Lower bounds from spin-reflection positivity for a star with 5 arms in the extended Hubbard model

The six sites have one orbital each, and the five bonds are 1–2, 1–3, 1–4, 1–5 and 1–6. The Hamiltonian is H = −t Σ hᵢⱼ + U Σ nᵢ↑nᵢ↓ + V Σ (nᵢ − 1)(nⱼ − 1), where hᵢⱼ = Σσ (c†ᵢσ cⱼσ + h.c.) hops along a bond. Here t = 1, U = 8 and V = 1.5 on the bonds, so energies are in units of t.

E(M) is the lowest energy of this finite lattice model with six electrons and Sᶻ = M, that is, with total spin at least M. We certify these energies and the spin gap.

Bounds are rounded outwards (lower ones down, upper ones up), unless marked ≈. Differences and percentages come from the printed numbers.

Sites 2, 3, 4, 5 and 6 form one sublattice, against one in the other, and we start from half the difference, M = 2. Exchange particles and holes for the down spins, with a sign on one sublattice. A state becomes a 6×6 matrix W, indexed by the occupations a of five up electrons and b of five down holes. H acts as L(W) = TW + WT + D∘W, where T is the spinless hopping, ∘ multiplies entries, and D(a, b) = ½Σᵢⱼ Vᵢⱼ(aᵢ − bᵢ)(aⱼ − bⱼ) with Vᵢᵢ = 8. Moving one electron from site 1 to 2 costs D = 8 − 1.5 = 6.5. The matrix V has no eigenvalue below 4.64, so the cross term −a·Vb is minus a Gram matrix.

Replacing a Hermitian W by |W| can't raise that term and changes no other, so some lowest state has W₀ ⪰ 0 (Lieb). If W ≻ 0 and L(W) ⪰ eW, then E(2) tr(W₀W) = tr(W₀L(W)) ≥ e tr(W₀W). This matrix form of Barta's bound needs only 6×6 factorizations for 36 amplitudes. The one-electron levels are ±2.236 and 0 (four times). W = 1 has L(W) = 2T, so the lowest five give e ≈ 2×(−2.236) = −4.472. The best determinant found gives −1.44972 and a converged Lanczos vector −1.64125. Errors below are measured from the latter, as shares of the correlation energy between the two, 0.19153.

The matrix exp(−βT) is a projected spin-density-wave state, and multiplying its entries by exp(−gD), a Jastrow factor, keeps it positive. With tr W² = 1 and δ = 10⁻⁷ added to the diagonal, the largest e and the Rayleigh quotient bracket E(2) (a dash is below −100):

β | g = 0 | g = 0.05 | g = 0.1 | g = 0.2 | g = 0.3
0.15 | [−2.8, −0.76] | [−3.2, −0.6] | [−3.5, −0.4] | [−4.0, −0.2] | [−4.2, −0.1]
0.3 | [−3.6, −1.08] | [−2.28, −0.99] | [−2.7, −0.83] | [−3.5, −0.5] | [−3.9, −0.2]
0.4 | [−8.7, −1.11] | [−2.38, −1.15] | [−2.33, −1.02] | [−3.2, −0.66] | [−3.8, −0.3]
0.7 | [−45, −0.73] | [−7.4, −1.24] | [−2.21, −1.38] | [−2.58, −1.08] | [−3.5, −0.66]
1.5 | [–, 0.2] | [−13, −0.77] | [−3.9, −1.37] | [−2.05, −1.48] | [−3.3, −0.99]
3 | [–, 0.4] | [−16, −0.6] | [−6.4, −1.28] | [−2.00, −1.51] | [−3.3, −1.04]

The best lower bound here, at β = 3 and g = 0.2, errs by 187%, and the best upper bound, at the same point, by 69%.

After 4 Lanczos steps, W's eigenvalues begin 0.952, 0.142, 0.136, 0.136 and 0.136. With δ = 10⁻⁷ it proves −1.64126 ≤ E(2) ≤ −1.64125, in <0.01 s. Other sectors go the same way.

M | size of W | free electrons | E(M) ≥ | E(M) ≤ | E(M) − E(M − 1)
0 | 20 | −4.472 | −1.6413 | −1.6412 | –
1 | 15 | −4.472 | −1.6413 | −1.6412 | [−0.0001, 0.0001]
2 | 6 | −4.472 | −1.6413 | −1.6412 | [−0.0001, 0.0001]
3 | 1 | 0.000 | 0.0000 | 0.0000 | [1.6412, 1.6413]

So E(2) belongs to a quintet, no state lies more than 0.0001 below it, and the lowest state of higher spin is 1.6412 to 1.6413 above it, against 4.472 for free electrons.